Is there a bond in the 12nσg state of He₂³⁺?

An electron in ℝ³ has H = −½Δ − 2/r_A − 2/r_B in atomic units, with A and B fixed R apart. In ξ = (r_A+r_B)/R and η = (r_B−r_A)/R, the level that becomes 12n in the united atom, 12nσg, has axial angular momentum m = 0, one node in ξ and 10 nodes in η. With its energy E(R), does W = E + 4/R have a well, or dip under its limit at infinite R?

Bounds are rounded outwards (lower ones down, upper ones up), with the well's depth rounded down and distances after "good to" up. The percentage comes from the printed numbers.

At large R, 12nσg becomes the symmetric pair of n = 7 parabolic states with n₁ = 1, n₂ = 5, at −2/49. There W ≈ −2/49 + 2/R − 42/R² − 588/R³ (uncertified), which repels at long range through the charges 2 and 1 of the fragments.

With E = −2p²/R², 2r_Ar_B(H−E) is the sum of X = −∂(ξ²−1)∂ + p²(ξ²−1) − 4Rξ on ξ > 1 and Y = −∂(1−η²)∂ + p²(1−η²) on |η| < 1. X's second eigenvalue α and Y's eleventh β grow with p and cancel at the level, so 12nσg lies above a trial energy exactly when α + β > 0 there. On Laguerre and Legendre series, X and Y are diagonal plus a sum of squares. Dropping the squares beyond a cut gives exact floors under α and β, and zeroing the coefficients beyond it gives ceilings.
An uncertified scan of the curve suggests three distances, and their energies the trial value W = −0.027115, where p² = 2R + 0.0135575R²:
R = 86, p² ≈ 272.27: α ≥ −274.767 and β ≥ 274.772, so α + β ≥ 0.005.
R = 88, p² ≈ 280.99: α ≤ −281.432 and β ≤ 281.429, so α + β ≤ −0.003.
R = 90, p² ≈ 289.82: α ≥ −288.10 and β ≥ 288.16, so α + β ≥ 0.06.
So W is under −0.027115 at 88 but above it at 86 and 90, and has a minimum between. Shorter cuts at N Laguerre and L Legendre terms of the right parity show how many that takes:
N | L | W(86) ≥ | W(88) ≤ | W(90) ≥ | well? | time
4 | 8 | −0.0301453 | −0.0258051 | −0.0398425 | undecided | 5 ms
4 | 9 | −0.0282298 | −0.0268088 | −0.0283728 | undecided | 4 ms
4 | 10 | −0.0273206 | −0.0270776 | −0.0273923 | undecided | 4 ms
5 | 11 | −0.0271227 | −0.0271139 | −0.0271165 | undecided | 4 ms
5 | 12 | −0.0271143 | −0.0271158 | −0.0271009 | yes | 4 ms
6 | 13 | −0.0271133 | −0.0271159 | −0.0270996 | yes | 4 ms

Closer triples narrow it. W(87.2) is at least 1.1×10⁻⁷ under W(87) and 1.2×10⁻⁷ under W(87.4). So a minimum lies within 0.2 of 87.2, where W ≤ −0.0271177.

Here are more enclosures along 12nσg. The kinetic energy T, and W's slope, which the virial theorem gives as −(W+T)/R from unrounded values, are uncertified.
R | E | W + 2/49 | T | slope
52 | [−0.0858, −0.0857] | [0.0319, 0.0321] | 0.0902 | −0.0016
70 | [−0.08189, −0.08188] | [0.01606, 0.01608] | 0.0514 | −0.00038
87.2 | [−0.07299, −0.07298] | [0.01369, 0.01371] | 0.0271 | 3×10⁻⁸
99.5 | [−0.06720, −0.06719] | [0.01381, 0.01383] | 0.0270 | 6×10⁻⁸
110 | [−0.06359, −0.06358] | [0.01358, 0.01360] | 0.0319 | −4.2×10⁻⁵
140 | [−0.05761, −0.05760] | [0.01177, 0.01179] | 0.0376 | −6.1×10⁻⁵
220 | [−0.05085, −0.05084] | [0.00814, 0.00816] | 0.0398 | −3.2×10⁻⁵

To cover the gaps between these points, note that the product RE falls as R grows, with slope −T. So a floor under E at R keeps W ≥ −0.02722 inwards as far as (RE + 4)/(−0.02722):
E(99.5) ≥ −0.0672 gives RW ≥ −2.6864, good to 98.7.
E(98.7) ≥ −0.06753 gives RW ≥ −2.665211, good to 97.92.
E(97.92) ≥ −0.06786 gives RW ≥ −2.6448512, good to 97.17.
E(97.17) ≥ −0.06818 gives RW ≥ −2.6250506, good to 96.44.
E(96.44) ≥ −0.0685 gives RW ≥ −2.60614, good to 95.75.
E(95.75) ≥ −0.0688 gives RW ≥ −2.5876, good to 95.07.
E(95.07) ≥ −0.06911 gives RW ≥ −2.5702877, good to 94.43.
E(94.43) ≥ −0.0694 gives RW ≥ −2.553442, good to 93.81.
E(93.81) ≥ −0.06969 gives RW ≥ −2.5376189, good to 93.23.
E(93.23) ≥ −0.06996 gives RW ≥ −2.5223708, good to 92.67.
In all, 50 steps reach 0, the shortest 0.29 long at R = 86.6. W ≥ −0.02714 takes 120 steps (0.3 s). W ≥ −0.027121 takes 330 steps (0.9 s).

So the least W for R ≤ 99.5 is in [−0.027121, −0.0271177], a gap of 2.8% of the depth 0.000119 that comes next. Leaving the well outwards costs at least 0.000119 hartree, as W(99.5) ≥ −0.026998. Its bottom is at least 0.013 above −2/49, so this well is only metastable.